One hole at infinite repulsion on a graph of eight sites and ten bonds

Seven electrons, at most one to a site, move with the hopping T for each spin, whose one-particle matrix is also called T. For this Hamiltonian H, enclose the lowest eigenvalue E₀, and compare it with the fully polarized states, for
  (a) T = (c₁†c₂ + c₁†c₃ + 3c₂†c₄ + c₃†c₄ + 2c₃†c₅ + 3c₄†c₆ + c₄†c₇ + 2c₅†c₇ + c₆†c₈ + c₇†c₈ + h.c.)
  (b) T = (3c₁†c₂ + 3c₁†c₃ + c₂†c₄ + 2c₃†c₄ + 3c₃†c₅ + 3c₄†c₆ + 3c₄†c₇ + c₅†c₇ + c₆†c₈ + 2c₇†c₈ + h.c.)
  (c) T = (c₁†c₂ + c₁†c₃ + 3c₂†c₄ + c₃†c₄ + 3c₃†c₅ + 3c₄†c₆ + c₄†c₇ + 3c₅†c₇ + c₆†c₈ + c₇†c₈ + h.c.)
  (d) T = (c₁†c₂ + c₁†c₃ + c₂†c₄ + c₃†c₄ + 2c₃†c₅ + c₄†c₆ + c₄†c₇ + 2c₅†c₇ + c₆†c₈ + c₇†c₈ + h.c.)

Bounds are rounded outwards (lower ones down, upper ones up). Percentages come from the rounded numbers as printed.

(a) Split a state by the hole's site. Each hop maps one part unitarily onto another, so by Cauchy–Schwarz the energy is at least that of one particle whose amplitudes are the parts' norms, with every hopping negative (Nagaoka). For a positive vector, the least ratio of image to vector bounds that matrix from below. The negative hoppings map (4, 12, 7, 18, 6, 12, 7, 4) to (−19, −58, −34, −86, −28, −58, −34, −19), so E₀ ≥ −34/7 ≥ −4.8572.

Among polarized electrons the hole moves with −T. Here −T already has only negative hoppings, so a polarized state is a ground state. The amplitudes (2, 6, 4, 9, 3, 6, 4, 2) go to (−10, −29, −17, −44, −16, −29, −17, −10), and ⟨H⟩ = −968/202 = −484/101 ≤ −4.7920.

Hence −4.8572 ≤ E₀ ≤ −4.7920, a gap of 1.4% of the trial energy's depth below the spectrum's mean (at 0). Numerically (uncertified) E₀ ≈ −4.8023, so the lower bound has 84% of the slack.

(b) The negative hoppings map (14, 10, 19, 20, 12, 11, 14, 7) to (−87, −62, −118, −123, −71, −67, −86, −39), so E₀ ≥ −87/14 ≥ −6.2143.

Here −T already has only negative hoppings, so a polarized state is a ground state. The amplitudes (7, 5, 9, 9, 5, 5, 6, 3) go to (−42, −30, −54, −56, −33, −30, −38, −17), and ⟨H⟩ = −2028/331 ≤ −6.1268.

Hence −6.2143 ≤ E₀ ≤ −6.1268, a gap of 1.4% of the trial energy's depth below the spectrum's mean (at 0). Numerically E₀ ≈ −6.1335, so the lower bound has 92% of the slack.

(c) The negative hoppings map (5, 12, 14, 19, 16, 12, 14, 5) to (−26, −62, −72, −100, −84, −62, −72, −26), so E₀ ≥ −100/19 ≥ −5.2632.

Here −T already has only negative hoppings, so a polarized state is a ground state. The amplitudes (2, 5, 6, 8, 7, 5, 6, 2) go to (−11, −26, −31, −42, −36, −26, −31, −11), and ⟨H⟩ = −1264/243 ≤ −5.2016.

Hence −5.2632 ≤ E₀ ≤ −5.2016, a gap of 1.2% of the trial energy's depth below the spectrum's mean (at 0). Numerically E₀ ≈ −5.2030, so the lower bound has 98% of the slack.

(d) The negative hoppings map (6, 5, 14, 11, 16, 5, 14, 6) to (−19, −17, −49, −38, −56, −17, −49, −19), so E₀ ≥ −7/2 = −3.5.

Here −T already has only negative hoppings, so a polarized state is a ground state. The amplitudes (2, 2, 5, 4, 6, 2, 5, 2) go to (−7, −6, −18, −14, −20, −6, −18, −7), and ⟨H⟩ = −408/118 = −204/59 ≤ −3.4576.

Hence −3.5 ≤ E₀ ≤ −3.4576, a gap of 1.2% of the trial energy's depth below the spectrum's mean (at 0). Numerically E₀ ≈ −3.4641, so the lower bound has 85% of the slack.